The transverse-field Ising model on a singly bridged pair of tetrahedra, at Γ = 3

With Pauli matrices on 8 sites, H = C − Γ Σ Xᵢ and C = Σ J ZᵢZⱼ over 13 bonds:
J = 1 on 1–2, 1–3, 1–4, 2–3, 2–4, 3–4, 4–5, 5–6, 5–7, 5–8, 6–7, 6–8, 7–8
Bound the lowest energy E₀.

Bounds are rounded outwards (lower ones down, upper ones up), and the values g(b) are rounded down before they are summed. Errors come from the printed bounds.

C is least, −5, in 18 configurations, such as {1,2,5,6} down, which frustrates 1–2, 3–4, 5–6, 7–8. So −5 − 8×3 = −29 ≤ E₀ ≤ −24, the energy with every X = 1. Give each site half of its bonds' energy, of size at most ½Σ|J|. Xᵢ anticommutes with that, so E₀ ≥ −6×√(3² + 1.5²) − 2×√(3² + 2²) ≥ −27.336. That ignores frustration. Sharing out only 0.75C, and bounding the rest by C's minimum, E₀ ≥ −0.25×5 − 6×√(3² + 1.125²) − 2×√(3² + 1.5²) ≥ −27.183.

No off-diagonal element is positive, so E₀ ≥ min Hψ/ψ over configurations, for any ψ > 0 (Barta). Take ψ = r^(C/2) with r = 0.868. If flipping site i raises C by 2bᵢ, then Hψ/ψ = Σ g(bᵢ) with g(b) = −b/2 − 3×0.868ᵇ, which is at least −3.703 at b = 4, −3.462 at 3, −3.261 at 2, −3.104 at 1, −3 at 0, −2.957 at −1, −2.982 at −2, −3.088 at −3, −3.285 at −4. The worst configuration at each value of C:
C | configurations | down spins of the worst | Hψ/ψ
−5 | 18 | {1,2,5,6} | 2g(2) + 6g(1) ≥ −25.146
−3 | 66 | {1,2,5} | g(4) + g(2) + 3g(1) + 3g(−1) ≥ −25.147
−1 | 80 | {1,2,3,5} | 2g(4) + 6g(−1) ≥ −25.148
1 | 32 | {1,6} | 2g(3) + 4g(−1) + 2g(−2) ≥ −24.716
3 | 12 | {1,4} | g(2) + 3g(1) + g(−2) + 3g(−3) ≥ −24.819
5 | 28 | {1,2} | 3g(1) + g(0) + 3g(−3) + g(−4) ≥ −24.861
7 | 16 | {1} | g(3) + 2g(−1) + g(−2) + 3g(−3) + g(−4) ≥ −24.907
11 | 2 | {1,2,3,4} | 2g(−2) + 6g(−3) ≥ −24.492
13 | 2 | {} | 6g(−3) + 2g(−4) ≥ −25.098
So Barta's bound is E₀ ≥ −25.148.

The eigenvector certifies −24.83054 ≤ E₀ ≤ −24.83053. It has mean X ≈ 0.97, and weight ≈ 0.14 on the 18 minima of C. Optimized Barta and Rayleigh bounds, with sizes counted after symmetry, and errors from that upper end relative to the 0.83053 that it gains below −24:
  log ψ ∝ C (1 parameter): −25.144 (38%) and −24.8269 (0.44%)
  a weight per bond (3 parameters): −25.032 (24%) and −24.8287 (0.22%)
  + ZᵢZⱼ at distance 2 (4 parameters): −24.914 (10%) and −24.83040 (0.016%)
  + all ZᵢZⱼ (5 parameters): −24.899 (8.2%) and −24.83042 (0.013%)
  + any function of each bᵢ (8 parameters): −24.8333 (0.33%) and −24.83053 (<0.01%)
Minimizing ⟨H⟩ subject only to ⟨O†O⟩ ≥ 0 needs no enumeration. It gives −24.846 (1.9%; 17 moments) with O spanned by 1 and single Paulis, −24.846 (1.9%; 30 moments) with bond ZZ too and −24.83054 (<0.01%; 112 moments, 0.2 s) with all bond strings.

The two simple lower bounds at other fields, each retuned, with wC shared out among the sites and the rest bounded by C's minimum:
Γ | w | anticommutation ≥ | r | Barta ≥ | E₀ ≤
0.25 | 0.05 | −6.86 | 0.51 | −5.90 | −5.44
1 | 0.25 | −12.40 | 0.722 | −10.38 | −9.76
10 | 1 | −81.07 | 0.954 | −80.46 | −80.29